The order of the levels of the Morse potential

In the continuum in three dimensions, H = −∇² + V(r) (ħ = 1, mass ½), with V(r) = 300(2e^(−2r) − 2e^(−r)). A level's label starts with its number of radial nodes plus one. In what order do the lowest levels come, and how short a proof does each step have?

Bounds are rounded outwards (lower ones down, upper ones up), and each staircase's heights away from the curve that it bounds, sometimes with an extra margin. Gaps between levels come from the printed numbers.

At a fixed energy ε, the reduced radial function obeys w″ = Qw, with Q = ℓ(ℓ + 1)/r² + (V − ε). By Sturm's theorem its zeros count the sector's levels below ε, and raising Q can only remove zeros. So a staircase above Q can prove that one level is below ε, and a staircase below Q that the next is above. The table lists consecutive levels from a validated integration, with the running number of states, not counting spin. It then gives the gap to the next level, between the middles of their intervals and relative to the lower one's binding energy, a separating ε, and the fewest steps found for the two staircases, with at most 60 each and round radii.

level | E between | states | gap | ε | steps
1s | −138.00 and −137.99 | 1 | 3.1% | −136 | 17 + 10
1p | −133.72 and −133.71 | 4 | 5.3% | −130 | 11 + 6
1d | −126.64 and −126.63 | 9 | 6.9% | −122 | 9 + 5
1f | −117.90 and −117.89 | 16 | 2.1% | – | none found
2s | −115.44 and −115.43 | 17 | 4.1% | −113 | 25 + 24
2p | −110.72 and −110.71 | 20 | 2.3% | −109 | 42 + 46
1g | −108.20 and −108.19 | 29 | 4.2% | −106 | 17 + 23
2d | −103.65 and −103.64 | 34 | 5.5% | −98.8 | 15 + 38
1h | −97.99 and −97.98 | 45 | – | – | –

Two of these pairs of staircases are written out below. On a step of height ±k², let a be k times its length. Then y = w′/w becomes k(y + k tanh a)/(k + y tanh a) for +k², and k(y − k tan a)/(k + y tan a) for −k². w starts at zero, and the last step adds a zero if it's entered with y < −k. A wall is an infinitely high step, which starts w at zero or ends the count. Each row gives the radius where a step ends, its height (proved in interval arithmetic), a, the new y and the zeros so far. The proof itself uses unrounded a and y.

For 1s < −136, Q = 136 − 600e^(−r) + 600e^(−2r), and a staircase above Q must give at least one zero:
r | height | a | y | zeros
0.215 | 136.1 | 2.508 | 11.82 | 0
0.32 | 42.4 | 0.6837 | 7.549 | 0
0.39 | 16.7 | 0.2861 | 5.736 | 0
0.45 | 4.9 | 0.1328 | 4.492 | 0
0.51 | −2.6 | 0.09675 | 3.413 | 0
0.56 | −7.9 | 0.1405 | 2.573 | 0
0.62 | −10.9 | 0.1981 | 1.652 | 0
0.77 | −13.1 | 0.5429 | −0.4171 | 0
0.83 | −11.5 | 0.2035 | −1.146 | 0
0.88 | −9.6 | 0.1549 | −1.730 | 0
0.93 | −7.3 | 0.1351 | −2.297 | 0
0.99 | −4.1 | 0.1215 | −2.953 | 0
1.05 | −0.4 | 0.03795 | −3.618 | 0
1.15 | 6.2 | 0.2490 | −4.665 | 0
1.25 | 13.4 | 0.3661 | −6.111 | 0
1.5 | 32 | 1.414 | −26.98 | 0
∞ | 136.1 | – | k ≈ 11.67 | 1

For 1p > −136, Q = 2/r² + 136 − 600e^(−r) + 600e^(−2r), and a staircase below Q must give no zeros:
r | height | a | y | zeros
0.33 | 33.1 | 1.899 | 6.017 | 0
0.43 | 10.4 | 0.3225 | 4.440 | 0
0.51 | −0.3 | 0.04382 | 3.258 | 0
0.59 | −6.5 | 0.2040 | 2.160 | 0
0.87 | −10.1 | 0.8899 | −0.9586 | 0
0.95 | −7.5 | 0.2191 | −1.701 | 0
1.05 | −4.1 | 0.2025 | −2.558 | 0
1.15 | 1.3 | 0.1140 | −3.258 | 0
1.3 | 7.6 | 0.4135 | −4.055 | 0
∞ | 18.2 | – | k ≈ 4.266 | 0

For 1g < −106, Q = 20/r² + 106 − 600e^(−r) + 600e^(−2r), and a staircase above Q must give at least one zero:
r | height | a | y | zeros
0.39 | wall | – | ∞ | 0
0.52 | 106.4 | 1.341 | 11.83 | 0
0.61 | 35.4 | 0.5355 | 7.471 | 0
0.68 | 10.9 | 0.2311 | 5.430 | 0
0.74 | −0.7 | 0.05020 | 4.063 | 0
0.8 | −7.1 | 0.1599 | 2.916 | 0
0.86 | −11.2 | 0.2008 | 1.899 | 0
1 | −13.4 | 0.5125 | −0.1247 | 0
1.05 | −12.3 | 0.1754 | −0.7508 | 0
1.1 | −10.7 | 0.1636 | −1.341 | 0
1.15 | −8.7 | 0.1475 | −1.909 | 0
1.2 | −6.3 | 0.1255 | −2.461 | 0
1.3 | −1.1 | 0.1049 | −3.415 | 0
1.4 | 4.8 | 0.2191 | −4.433 | 0
1.55 | 14.1 | 0.5632 | −6.333 | 0
1.9 | 35.3 | 2.079 | 17.32 | 1
∞ | 106.2 | – | k ≈ 10.31 | 1

For 2d > −106, Q = 6/r² + 106 − 600e^(−r) + 600e^(−2r), and a staircase below Q must give at most one zero:
r | height | a | y | zeros
0.28 | 71.7 | 2.371 | 8.617 | 0
0.35 | 30.1 | 0.3840 | 6.746 | 0
0.4 | 10.9 | 0.1651 | 5.461 | 0
0.44 | −0.6 | 0.03098 | 4.462 | 0
0.48 | −9.5 | 0.1233 | 3.459 | 0
0.52 | −16.5 | 0.1625 | 2.451 | 0
0.56 | −21.9 | 0.1872 | 1.424 | 0
0.61 | −26.8 | 0.2588 | 0.04928 | 0
0.66 | −30.1 | 0.2743 | −1.491 | 0
0.98 | −33.2 | 1.844 | 9.920 | 1
1.05 | −28.5 | 0.3737 | 4.528 | 1
1.1 | −25.1 | 0.2505 | 2.636 | 1
1.15 | −22.3 | 0.2361 | 1.322 | 1
1.2 | −19.3 | 0.2197 | 0.3200 | 1
1.25 | −16.2 | 0.2012 | −0.4931 | 1
1.3 | −12.9 | 0.1796 | −1.174 | 1
1.35 | −9.5 | 0.1541 | −1.757 | 1
1.4 | −6 | 0.1225 | −2.258 | 1
1.45 | −2.5 | 0.07906 | −2.687 | 1
1.5 | 1.1 | 0.05244 | −3.041 | 1
1.6 | 4.6 | 0.2145 | −3.694 | 1
1.75 | 11.6 | 0.5109 | −4.272 | 1
∞ | 21.8 | – | k ≈ 4.669 | 1